Ground-state conditions that use the Hamiltonian: two O–F σ bonds and three lone pairs of oxygen difluoride with its F1–O and O–F3 bonds stretched to 2.15 Å

Oxygen difluoride (F₂O, SMILES FOF, with its heavy atoms numbered from the left), with its F1–O and O–F3 bonds stretched from 1.37 to 2.15 Å. We keep 10 electrons in 7 atom-centred combinations of RHF/cc-pVDZ orbitals, and freeze the other 16. They are 1 = s(F1), 2 = s(F3), 3 = px(F3), 4 = p(F1→O), 5 = p(O→F1), 6 = p(O→F3), 7 = p(F3→O).

H = Σ h_pq E_pq + ½ Σ (pq|rs)(E_pq E_rs − δ_qr E_ps), where E_pq = a_p†a_q + b_p†b_q, and a and b annihilate up and down electrons. Our bounds are for this finite model, defined by these rounded integrals, with h_pq = h_qp, (pq|rs) = (qp|rs) = (rs|pq) and all others zero. Repulsion integrals under 2 were replaced by their mean field. All energies are in millihartree.
h11 = −4530, h22 = −5821, h33 = −4984, h44 = −3703, h55 = −3357, h66 = −3406, h77 = −4981, h14 = −202, h15 = −30, h16 = 6, h17 = 4, h24 = 1, h25 = 6, h26 = −40, h27 = −183, h45 = −25, h46 = 1, h47 = −4, h56 = −11, h57 = 1, h67 = 4
(11|11) = 918, (11|22) = 151, (11|33) = 151, (11|44) = 865, (11|55) = 261, (11|66) = 235, (11|77) = 156, (22|22) = 918, (22|33) = 886, (22|44) = 156, (22|55) = 235, (22|66) = 261, (22|77) = 865, (33|33) = 926, (33|44) = 156, (33|55) = 236, (33|66) = 261, (33|77) = 818, (44|44) = 896, (44|55) = 286, (44|66) = 254, (44|77) = 161, (55|55) = 799, (55|66) = 714, (55|77) = 254, (66|66) = 799, (66|77) = 286, (77|77) = 896
(14|14) = 170, (23|23) = 179, (27|27) = 170, (37|37) = 46, (45|45) = 4, (56|56) = 41, (67|67) = 4
(11|14) = −22, (11|15) = 5, (11|24) = −2, (11|26) = −2, (11|27) = 11, (11|45) = −16, (22|14) = 11, (22|15) = −2, (22|17) = −2, (22|26) = 5, (22|27) = −22, (22|67) = −16, (33|14) = 11, (33|15) = −2, (33|17) = −2, (33|26) = 3, (33|27) = 7, (33|67) = −14, (44|14) = 29, (44|15) = 5, (44|24) = −2, (44|26) = −2, (44|27) = 12, (44|45) = −13, (55|14) = 41, (55|15) = −14, (55|25) = 2, (55|26) = −13, (55|27) = 32, (55|45) = −9, (55|46) = 2, (55|56) = 3, (55|57) = 2, (55|67) = −11, (66|14) = 32, (66|15) = −13, (66|16) = 2, (66|26) = −14, (66|27) = 41, (66|45) = −11, (66|46) = 2, (66|56) = 3, (66|57) = 2, (66|67) = −9, (77|14) = 12, (77|15) = −2, (77|17) = −2, (77|26) = 5, (77|27) = 29, (77|67) = −13
(14|15) = −7, (14|27) = 2, (14|45) = 7, (23|37) = 10, (26|27) = −7, (27|67) = 7

We want to raise a lower bound on the energy E of the lowest singlet by using that it is an eigenstate, and not just any state. The variational 2-RDM (two-electron reduced density matrix) lower bound, or bootstrap, is a semidefinite program. Its unknowns are the one- and two-body moments (expectation values), and it minimizes ⟨H⟩ under conditions that the true state meets. The moments that it finds, the minimizer, need not be those of any state. They can be taken real, and averaged over spin rotations and the changes of orbitals' signs that leave H unchanged. They obey the sum rules ⟨N⟩ = 10, ⟨E_pq N⟩ = 10⟨E_pq⟩ and ⟨S²⟩ = 0, with ⟨b_p†a_q S₊⟩ = 0 since S₊ = Σ a_p†b_p annihilates a singlet. The usual conditions are ⟨O†O⟩ ≥ 0 for every O that removes two electrons (the P condition), adds two (Q) or moves one (G), and each splits into a singlet and a triplet block by the spin of O. We first tried the removal, attachment and spin-flip conditions below on top of P, Q and G, with thresholds just under the exact ones, but together they closed under 1% of the gap. So, to give them more to do, we start with P and Q alone. At each step we try further conditions, going on to larger ones, up to a limit, if none gains much. We shortlist them by their results, and from that list keep the cheapest that gains at least half as much as the best.

For orbital 1, say, α1 = a1†a1, β1 = b1†b1, α1′ = 1 − α1, n1 = E11, m1 = 2 − n1, q1 = n1 − 1, S1 is its spin, and z1 and s1 project on zero and single occupation. A configuration lists the number of electrons in each orbital. The upper bound comes from a trial state, here the lowest singlet eigenvector, at −28487.526. Its main configurations, with their weights rounded down, are 2221111 89.4%, 2222011 3.1%, 2221102 3.1%, 2220211 1.5%, 2221120 1.4%, 1222111 0.31%. Numbers are computed in floating point unless they are called proved. Proved bounds are rounded outwards. Unproved energies and gains can be off by 1 in their last digit, as we round them so that they add up. Working uses the printed numbers, an expectation value given without working uses the unrounded moments, and a 0 may be a small number rounded.

Erdahl's T1 condition is ⟨O†O + OO†⟩ ≥ 0 for any sum O of products of three annihilators. The three-body terms cancel.
If O takes the state into sectors whose energies are all at least E + Δ, then ⟨O†[H, O]⟩ ≥ Δ⟨O†O⟩. With O a combination of single annihilators (removal) or creators (attachment), this is a matrix condition on the two-body moments, as in the extended Koopmans theorem. For spin flips, O is a combination of the a_p†b_q, and we add the same inequality for O†, which cancels the three-body terms.

We need proved thresholds Δ. The trial state proves E ≤ −28487.526, and P, Q, G and all of T1 prove these bounds on the neighbouring sectors, all rounded outwards.
Removing an electron gives a doublet, at least −27925.365. So removal energies are at least −27925.365 − (−28487.526) ≥ 562.
Adding an electron gives a doublet, at least −28482.436. So attachment energies are at least −28482.436 − (−28487.526) ≥ 5.
Flipping a spin gives a triplet, at least −28476.997. So spin-flip energies are at least −28476.997 − (−28487.526) ≥ 10.

Step 1. P and Q give −28865.348, which leaves a gap of 377.822. We show a few of the moments, rounded, in units of 10⁻³. We mostly pick ones that differ a lot from the trial state's, or that a test below depends on.
moment | meaning | trial state | minimizer
m3 | holes in px(F3) | 0 | 998
q6 | excess electrons in p(O→F3) | −15 | 66
q5q6 | excess electrons in p(O→F1) times excess electrons in p(O→F3) | −2 | −927
S3·S5 | spin correlation of px(F3) and p(O→F1) | 0 | −745
S6·S7 | spin correlation of p(O→F3) and p(F3→O) | −614 | 0
E41 | an electron from s(F1) to p(F1→O) | 51 | 88
E51 | an electron from s(F1) to p(O→F1) | 19 | 61
Against the trial state, the minimizer changes the terms of H that move no electrons by −439.09. Among the others, it saves most on moving an electron from s(F1) to p(F1→O) (−6.65), then an electron from s(F1) to p(O→F1) (−4.85), then an electron from s(F3) to p(O→F3) (−3.06).

The largest Δ at which each condition holds in the trial state is 677 for removal, 53 for attachment and 17 for spin flips, and in the minimizer 733, 22 and 0. That leaves out the eigenvectors of the right-hand side's matrix with eigenvalues under 0.0001.

At each step we search separately for broken removal, attachment and spin-flip inequalities, and reserve up to two numbered tests for them in this step, and up to one in each later step, even if other kinds of test promise more. To find the other numbered tests, we scan thousands of simple inequalities at the minimizer, and pick a few that it breaks, favouring short ones with a large estimated gain.

(1) This tests the energy of flipping a spin in px(F3), with O = a3†b3. We write out the commutator's largest terms, with the moments as plain numbers, and add the others last.
⟨[O†, [H, O]]⟩ = ⟨(1432/3) S2·S3 + (368/3) S3·S7 + (40/3) E72m3 − (80/3) E73E32⟩ = (1432/3)(0) + (368/3)(0) + (40/3)(0) − (80/3)(0) = 0
⟨O†O + OO†⟩ = ⟨m3 − 2 z3⟩ = 0.9982
With Δ = 10, ⟨[O†, [H, O]]⟩ − Δ⟨O†O + OO†⟩ = 0 − 10(0.9982) ≈ −9.98, which is impossible. The trial state gives 0.

(2) X = q5 + q6, the electrons in p(O→F1) and p(O→F3) less 2, takes integer values, so X² ≥ X.
⟨X⟩ = ⟨q5 + q6⟩ = 4 + 66 = 70
⟨X²⟩ = ⟨2 − s5 − s6 + 2 q5q6⟩ = 2000 − 996 − 934 + 2(−927) = −1784
⟨½X(X − 1)⟩ = ½(−1784) − ½(70) = −927, which is impossible. The trial state gives 65.

T2 is like T1, but for products of a creator followed by two annihilators. T2′ extends T2 by letting each of its two squares add its own single annihilators, on any of the same orbitals, to O. Three sets in braces give the orbitals for each of O's three factors. We can ask that a few orbitals have a positive reduced density matrix, with only the electron numbers and spins that the other orbitals can complete. Its higher moments are new unknowns, shared with any other condition on those orbitals.
A condition's cost is its number of Lagrange multipliers: one for an equation or inequality, and r(r + 1)/2 for each spin block with r rows, which makes 3724 for P, Q and G. Its least eigenvalue is that of its matrix at the current minimizer, in the moments' units, with a row for each distinct product of operators. Its gain is the rise in the bound when we add it and solve again. A density matrix has a row for each allowed state. Higher moments are chosen to make the least eigenvalue as large as possible, even where kept conditions share them.
To search for good orbitals for a type of condition, we estimate the gains of many choices, solve with up to three of the most promising, and list the best. Other candidates may just take the orbitals of a numbered test. In all we solve with 11 conditions, and list 9.
condition | cost | least eigenvalue | gain
(1) alone | 1 | – | 23.830
density matrix of {5,6} | 15 | −116 | 263.777
(2) for every choice of orbitals | 21 | – | 291.387
removal energies ≥ 562 | 28 | – | 0.000
attachment energies ≥ 5 | 28 | – | 0.000
T2′ on {5,6,7}†{5}{5,6} | 126 | −361 | 229.130
triplet G | 1225 | −500 | 49.088
spin-flip energies ≥ 10 | 1225 | – | 58.701
singlet G | 1225 | −1000 | 369.988
We keep the density matrix of {5,6}, and the gap falls to 114.045.

Step 2.
moment | meaning | trial state | minimizer
m3 | holes in px(F3) | 0 | 710
s6 | p(O→F3) singly occupied | 949 | 584
q4q5 | excess electrons in p(F1→O) times excess electrons in p(O→F1) | −50 | −779
S3·S5 | spin correlation of px(F3) and p(O→F1) | 0 | −588
E76 | an electron from p(O→F3) to p(F3→O) | 400 | 522

(3) This tests the energy of removing an electron from p(O→F3), with O = b6.
⟨O†[H, O]⟩ = ⟨399.5 s6 + 130.5 m3 + 130.5 m3q6 − 69.25 − 127 q4q6 − 142 q7 − 346.75 q5q6 + …⟩ = 399.5(0.5839) + 130.5(0.7102) + 130.5(0.6612) − 69.25 − 127(0.3976) − 142(0.3283) − 346.75(−0.0923) + 28.57 ≈ 306.45
⟨O†O⟩ = ⟨½ + ½ q6⟩ = 0.6754
With Δ = 562, ⟨O†[H, O]⟩ − Δ⟨O†O⟩ = 306.45 − 562(0.6754) ≈ −73.12, which is impossible. The trial state gives 66.81. Mixing in 73.12/139.93 ≈ 52% of the trial state would repair it, so alone it can close at most that much of the gap.

(4) X = q4 + q5, the electrons in p(F1→O) and p(O→F1) less 2, takes integer values, so X² ≥ X.
⟨X⟩ = ⟨q4 + q5⟩ = 68 + (−26) = 42
⟨X²⟩ = ⟨2 − s4 − s5 + 2 q4q5⟩ = 2000 − 925 − 907 + 2(−779) = −1390
⟨½X(X − 1)⟩ = ½(−1390) − ½(42) = −716, which is impossible. The trial state gives 0.5.

The stability condition is ⟨[O†, [H, O]]⟩ ≥ 0 for every combination O of the E_pq, which keeps N and S and so can't lower the energy.
We solve with 11 conditions, and list 10.
condition | cost | least eigenvalue | gain
(3) alone | 1 | – | 2.095
(4) alone | 1 | – | 20.868
density matrix of {4,5} | 15 | −90 | 24.382
removal energies ≥ 562 | 28 | – | 3.728
attachment energies ≥ 5 | 28 | – | 0.188
T2′ on {4}†{7}{6,7} | 46 | −560 | 18.330
stability condition | 1225 | – | 0.000
spin-flip energies ≥ 10 | 1225 | – | 54.671
triplet G | 1225 | −345 | 26.972
singlet G | 1225 | −705 | 106.211
The last addition has raised the gain of removal energies ≥ 562 from 0.000 to 3.728. We keep singlet G, and the gap falls to 7.834.

Step 3. The unit is now 10⁻⁴.
moment | meaning | trial state | minimizer
S4·S5 | spin correlation of p(F1→O) and p(O→F1) | −6137 | −7044
S4·S6 | spin correlation of p(F1→O) and p(O→F3) | −2865 | −2085
S5·S7 | spin correlation of p(O→F1) and p(F3→O) | −2865 | −2084
E54 | an electron from p(F1→O) to p(O→F1) | 4043 | 4396
E54E76 | electrons from p(F1→O) to p(O→F1) and from p(O→F3) to p(F3→O) | 2114 | 6267

(5) This tests the energy of flipping a spin in p(F1→O), p(O→F1), p(O→F3) and p(F3→O), with O = a4†b5 + a7†b6.
⟨[O†, [H, O]]⟩ = ⟨−565.5 + 307 s7 + 307 s4 + 377 S6·S7 + 377 S4·S5 + 258.5 s6 + 258.5 s5 + …⟩ = −565.5 + 307(0.9414) + 307(0.9406) + 377(−0.705) + 377(−0.7044) + 258.5(0.9436) + 258.5(0.9427) + 3.09 ≈ −28.37
⟨O†O + OO†⟩ = ⟨1 − ½ q4q5 − ½ q6q7 + ⅔ S4·S5 + ⅔ S6·S7 − ⅔ E54E76 − (4/3) E74E56⟩ = −0.1889
With Δ = 10, ⟨[O†, [H, O]]⟩ − Δ⟨O†O + OO†⟩ = −28.37 − 10(−0.1889) ≈ −26.48, which is impossible. The trial state gives 79.7. So alone it can close at most 26.48/106.18 ≈ 25% of the gap.

(6) W = 5 S4·S5 − 3 S4·S7 vanishes unless p(F1→O) has an unpaired electron. If only orbital 5 has one too, W ≥ −15/4, and if only 7 has, W ≥ −¾. If both have, W is ½ in the quartet and −4 or 3 in the doublets. So W ≥ −4 s4.
⟨4 s4 + 5 S4·S5 − 3 S4·S7⟩ = 4(9406) + 5(−7044) − 3(2076) = −3824, which is impossible. The trial state gives 1435. So alone it can close at most 3824/5259 ≈ 73% of the gap.

We solve with 9 conditions, and list 8.
condition | cost | least eigenvalue | gain
(6) alone | 1 | – | 2.904
(5) alone | 1 | – | 0.154
attachment energies ≥ 5 | 28 | – | 0.000
removal energies ≥ 562 | 28 | – | 0.000
T2′ on {5}†{6}{7} | 37 | −570 | 3.932
density matrix of {4,5,7} | 91 | −87 | 4.842
triplet G | 1225 | −912 | 1.630
spin-flip energies ≥ 10 | 1225 | – | 0.295
The last addition has cut the gain of removal energies ≥ 562 from 3.728 to 0.000. We keep (6) alone, and the gap falls to 4.930.

Step 4.
moment | meaning | trial state | minimizer
m3 | holes in px(F3) | 1 | 87
S3·S5 | spin correlation of px(F3) and p(O→F1) | 0 | −79
S4·S5 | spin correlation of p(F1→O) and p(O→F1) | −6137 | −6311
S5·S6 | spin correlation of p(O→F1) and p(O→F3) | 1921 | 2075
E76 | an electron from p(O→F3) to p(F3→O) | 4004 | 4101
Against the trial state, the minimizer changes the terms of H that move no electrons by −0.79. Among the others, it saves most on moving an electron from p(O→F3) to p(F3→O) (−2.02), then an electron from p(F1→O) to p(O→F1) (−1.80).

(7) This tests the spins and occupations of p(F1→O), p(O→F1) and p(O→F3) with the T1 operators u = a4a5b6, v = a4b5a6, w = b4a5a6 and x = a5b5a7, writing (u,v) for ⟨u†v + vu†⟩.
(u,u) = ⟨α4α5β6 + α4′α5′β6′⟩ = ⟨1 − α4 − α5 − β6 + α4α5 + α4β6 + α5β6⟩ = 504
(v,v) = ⟨α4β5α6 + α4′β5′α6′⟩ = ⟨1 − α4 − β5 − α6 + α4β5 + α4α6 + β5α6⟩ = 2838
(w,w) = ⟨β4α5α6 + β4′α5′α6′⟩ = ⟨1 − β4 − α5 − α6 + β4α5 + β4α6 + α5α6⟩ = 6095
(x,x) = ⟨α5β5α7 + α5′β5′α7′⟩ = ⟨1 − α5 − β5 − α7 + α5β5 + α5α7 + β5α7⟩ = 326
(u,v) = ⟨−a5†b6†b5a6⟩ = 1383
(u,w) = ⟨−a4†b6†b4a6⟩ = −1874
(u,x) = ⟨a7†b5†b6a4⟩ = 218
(v,w) = ⟨−a4†b5†b4a5⟩ = −4207
(v,x) = ⟨a5†a7†a6a4⟩ = 662
(w,x) = ⟨−a7†b5†b4a6⟩ = −880
For O = 5u − 4v − w + x, (O,O) = 25(504) + 16(2838) + 6095 + 326 − 40(1383) − 10(−1874) + 10(218) + 8(−4207) − 8(662) − 2(−880) = −7163, which is impossible. The trial state gives 1256. So alone it can close at most 7163/8419 ≈ 85% of the gap.

(8) W = 8 S4·S5 + 5 S4·S6 vanishes unless p(F1→O) has an unpaired electron. If only orbital 5 has one too, W ≥ −6, and if only 6 has, W ≥ −15/4. If both have, W is 13/4 in the quartet and −27/4 or ¼ in the doublets. So W ≥ −(27/4) s4.
⟨(27/4) s4 + 8 S4·S5 + 5 S4·S6⟩ = (27/4)(9421) + 8(−6311) + 5(−2811) ≈ −951, which is impossible. The trial state gives 447. So alone it can close at most 951/1398 ≈ 68% of the gap.

We solve with 11 conditions, and list 10.
condition | cost | least eigenvalue | gain
(8) alone | 1 | – | 0.627
(7) alone | 1 | – | 1.058
T1 on {5}{4,5}{6,7} | 24 | −281 | 1.790
removal energies ≥ 562 | 28 | – | 0.000
attachment energies ≥ 5 | 28 | – | 0.000
density matrix of {4,5,6} | 91 | −30 | 2.579
density matrix of {4,5,7} | 91 | −31 | 1.938
T2′ on {6,7}†{4}{4,5} | 108 | −272 | 1.799
spin-flip energies ≥ 10 | 1225 | – | 0.029
triplet G | 1225 | −165 | 0.277
We keep T1 on {5}{4,5}{6,7}, and the gap falls to 3.140.

Step 5.
moment | meaning | trial state | minimizer
m3 | holes in px(F3) | 1 | 113
S3·S5 | spin correlation of px(F3) and p(O→F1) | 0 | −82
S5·S7 | spin correlation of p(O→F1) and p(F3→O) | −2865 | −2649
E76 | an electron from p(O→F3) to p(F3→O) | 4004 | 4139
E64E75 | electrons from p(F1→O) to p(O→F3) and from p(O→F1) to p(F3→O) | 47 | 1652

(9) This tests the amplitude for moving two electrons from p(F1→O) and p(O→F1) to p(O→F3) and p(F3→O) with the T1 operators u = a4a5b5, v = b5a6a7 and w = a5b6a7.
(u,u) = ⟨α4α5β5 + α4′α5′β5′⟩ = ⟨1 − α4 − α5 − β5 + α4α5 + α4β5 + α5β5⟩ = 11
(v,v) = ⟨β5α6α7 + β5′α6′α7′⟩ = ⟨1 − β5 − α6 − α7 + β5α6 + β5α7 + α6α7⟩ = 541
(w,w) = ⟨α5β6α7 + α5′β6′α7′⟩ = ⟨1 − α5 − β6 − α7 + α5β6 + α5α7 + β6α7⟩ = 2911
(u,v) = ⟨a6†a7†a5a4⟩ = 262
(u,w) = ⟨a7†b6†b5a4⟩ = 302
(v,w) = ⟨−a5†b6†b5a6⟩ = 1269
For O = 3u − 3v + w, (O,O) = 9(11) + 9(541) + 2911 − 18(262) + 6(302) − 6(1269) = −2639, which is impossible. The trial state gives 974.

We solve with 10 conditions, and list 8.
condition | cost | least eigenvalue | gain
(9) with any coefficients | 6 | −140 | 0.025
T1 on {5}{4,6}{5,7} | 24 | −159 | 0.054
attachment energies ≥ 5 | 28 | – | 0.000
removal energies ≥ 562 | 28 | – | 0.000
density matrix of {4,5,6} | 91 | −11 | 1.058
T2′ on {6,7}†{4,5}{4,5} | 139 | −119 | 0.589
triplet G | 1225 | −30 | 0.083
spin-flip energies ≥ 10 | 1225 | – | 0.033
We keep the density matrix of {4,5,6}, and the gap falls to 2.082.

How much does the threshold matter? The least spin-flip energy, from the sectors' lowest eigenvalues, is 16.3. We impose the spin-flip condition with several thresholds, valid or not.
Δ | bound at the start | with our other additions
−190 | −28865.348 | −28489.608
10 | −28806.647 | −28489.521
21 | −28777.652 | −28488.880
66 | −28416.330 | over 100 above the trial state
116 | over 100 above the trial state | over 100 above the trial state
From Δ = 66 on, a result lies above the trial state's −28487.526. So a threshold that is only guessed can give a false bound.

Our five additions cost 1356. Leaving out each addition in turn would lose 0.000, 41.139, 0.000, 0.269 and 1.058. So the density matrix of {5,6}, for one, could now be dropped. For comparison, P, Q and G leave 6.204 alone, or 0.340 with all of T2′.

For the conditions that we kept, the Lagrange multipliers write H as a constant plus terms with nonnegative expectation values (a sum-of-squares certificate, too long to print). Rounding them and the trial state, checking in exact arithmetic and rounding the result outwards proves −28489.609 ≤ E ≤ −28487.526.
Evaluating the certificate in the trial state shows where the remaining gap is, rounded so as to add up: 0.055 in P, 0.244 in Q, 1.210 in singlet G, 0.051 in T1 on {5}{4,5}{6,7} and 0.522 in the density matrix of {4,5,6}. The other conditions have under 0.001 each.